Consistent marginals for the spin-(½, 1) XYZ chain

Each cell n ∈ ℤ has spins aₙ and bₙ of lengths ½ and 1 (ħ = 1), and

H = Σₙ [−aˣₙbˣₙ − bˣₙaˣₙ₊₁ − 0.5 (aʸₙbʸₙ + bʸₙaʸₙ₊₁) − 0.8 (aᶻₙbᶻₙ + bᶻₙaᶻₙ₊₁)].

Bound the ground-state energy per cell, e, by requiring a cluster's density matrix to look translation invariant.

Gaps and percentages come from the printed, rounded numbers, unless stated otherwise.

On the consecutive sites a₁, b₁, a₂, b₂ (written a₁…b₂), sharing each term equally among its copies gives

K = −(1/2) (aˣ₁bˣ₁ + aˣ₂bˣ₂ + bʸ₁aʸ₂) − bˣ₁aˣ₂ − (1/4) (aʸ₁bʸ₁ + aʸ₂bʸ₂) − (2/5) (aᶻ₁bᶻ₁ + aᶻ₂bᶻ₂) − (4/5) bᶻ₁aᶻ₂,

whose translates add up to H. The sectors of K begin at −1.027724 for even parity of the number of steps down from all spins up and −1.021 for odd. So e ≥ −1.02773 (bounds are verified and rounded outwards). Averaged over translations, the true state has the same reduced density matrix (marginal) on a₁b₁ and a₂b₂, and minimizing ⟨K⟩ under that condition raises the bound to −1.02488. To see what matters, each row below requires one more operator to have the same mean on all its copies in the cluster. Each was picked for its gain and simplicity, from up to 13 tried at that step. Any last rows that gained almost nothing are left out.

operator | copies' means in the previous optimal density matrix | e ≥ | part of the full gain so far
(bˣₙ)² | 0.952, 0.974 | −1.02559 | 75%
aˣₙbˣₙ | 0.466, 0.456 | −1.02489 | 99.6%

The multipliers of these conditions add terms that cancel between translates. Rounded, they give the certificate

K′ = −0.3 aˣ₁bˣ₁ − 0.7 aˣ₂bˣ₂ − bˣ₁aˣ₂ − 0.25 aʸ₁bʸ₁ − 0.25 aʸ₂bʸ₂ − 0.5 bʸ₁aʸ₂ − 0.4 aᶻ₁bᶻ₁ − 0.4 aᶻ₂bᶻ₂ − 0.8 bᶻ₁aᶻ₂ − 0.2 (bˣ₁)² + 0.2 (bˣ₂)².

The sectors of K′ begin at −1.024945 for even parity and −1.018 for odd. So e ≥ −1.02495. The last row's −1.02489 uses the multipliers before rounding, and the full −1.02488 uses all the conditions, in separate certificates.

On b₁…b₃, equal shares give −1.02079, and equal marginals on b₁a₂b₂ and b₂a₃b₃ give −1.01820.

operator | copies' means in the previous optimal density matrix | e ≥ | part of the full gain so far | lost if only this row is dropped (from unrounded values)
aʸₙbʸₙ | −0.052, −0.071 | −1.02047 | 12% | 0.2%
(bˣₙ)² | 0.979, 0.971, 0.984 | −1.01906 | 67% | 72%
bᶻₙaᶻₙ₊₁ | 0.089, 0.065 | −1.01836 | 94% | 20%
aᶻₙbᶻₙ | 0.077, 0.079 | −1.01831 | 96% | 2%
bᶻₙaᶻₙ₊₁(bᶻₙ₊₁)² | 0.058, 0.055 | −1.01828 | 97% | 1%

Rounded, the multipliers of these conditions give

K″ = −0.5 aˣ₂bˣ₂ − 0.5 aˣ₃bˣ₃ − 0.5 bˣ₁aˣ₂ − 0.5 bˣ₂aˣ₃ − 0.24 aʸ₂bʸ₂ − 0.26 aʸ₃bʸ₃ − 0.25 bʸ₁aʸ₂ − 0.25 bʸ₂aʸ₃ − 0.46 aᶻ₂bᶻ₂ − 0.34 aᶻ₃bᶻ₃ − 0.34 bᶻ₁aᶻ₂ − 0.46 bᶻ₂aᶻ₃ + 0.14 (bˣ₁)² − 0.26 (bˣ₂)² + 0.12 (bˣ₃)² + 0.02 bᶻ₁aᶻ₂(bᶻ₂)² − 0.02 bᶻ₂aᶻ₃(bᶻ₃)².

The sectors of K″ begin at −1.018294 for even parity and −1.017 for odd. So e ≥ −1.01830. The last row's −1.01828 uses the multipliers before rounding, and the full −1.01820 uses all the conditions, in separate certificates.

Matrix-product states of bond dimension χ give e ≤ −1.01575 (χ = 2) and −1.01589 (χ = 4 to 32). The best product state found has −1.00000, so the correlation energy is about 0.01589. The table's three lower bounds impose no condition, equal means for the terms of H, and equal marginals. The gap from the third to −1.01589 is given relative to the correlation energy.

best cluster tried of each length | states | no condition | terms of H | marginals | gap | time
b₁a₂b₂ | 18 | −1.027 | −1.027 | −1.027 | 70% | 0.03 s
a₁…b₂ | 36 | −1.02773 | −1.0254 | −1.02488 | 57% | 0.03 s
b₁…b₃ | 108 | −1.02079 | −1.0188 | −1.01820 | 15% | 0.09 s
a₁…b₃ | 216 | −1.0208 | −1.0171 | −1.01668 | 5.0% | 0.4 s
a₁…a₄ | 432 | −1.0227 | −1.01662 | −1.01651 | 3.9% | 3 s

Hence −1.01651 ≤ e ≤ −1.01589. The lower bound comes from the marginals on a₁…a₄, by a separate certificate that is not printed. On a₁…a₄, operators outside H close 15% of the gap left at −1.01662.

uncertified mean | optimum on 4 spins | on 7 | trial state
aˣₙbˣₙ | 0.460 | 0.481 | 0.484
bˣₙaˣₙ₊₁ | 0.460 | 0.481 | 0.484
aʸₙbʸₙ | −0.072 | −0.050 | −0.048
bʸₙaʸₙ₊₁ | −0.072 | −0.050 | −0.048
aᶻₙbᶻₙ | 0.110 | 0.065 | 0.059
bᶻₙaᶻₙ₊₁ | 0.110 | 0.065 | 0.059
(bˣₙ)² | 0.959 | 0.981 | 0.985

The optimum has entropy under 0.01 bits on a₁…b₂ but 1.23 on a₁b₁, a drop that no translation-invariant state can have. On a₁…a₄ the drop is 0.83 bits.

With coefficient g on O = aᶻₙbᶻₙ + bᶻₙaᶻₙ₊₁, equal marginals within a₁…b₃ and freshly optimized trial states with χ ≤ 16 give:

g | e ≥ | e ≤ | product state | gap | ⟨O⟩ at the optimum | in the trial state
−0.4 | −1.001446 | −1.001438 | −1.000000 | 0.56% | −0.028 | −0.028
−0.8 | −1.01668 | −1.01589 | −1.00000 | 5.0% | 0.131 | 0.118
−1.2 | −1.2383 | −1.2358 | −1.2000 | 7.0% | 0.923 | 0.943
−1.6 | −1.62306 | −1.62281 | −1.60000 | 1.1% | 0.980 | 0.981
−2.4 | −2.413902 | −2.413880 | −2.400000 | 0.16% | 0.993 | 0.993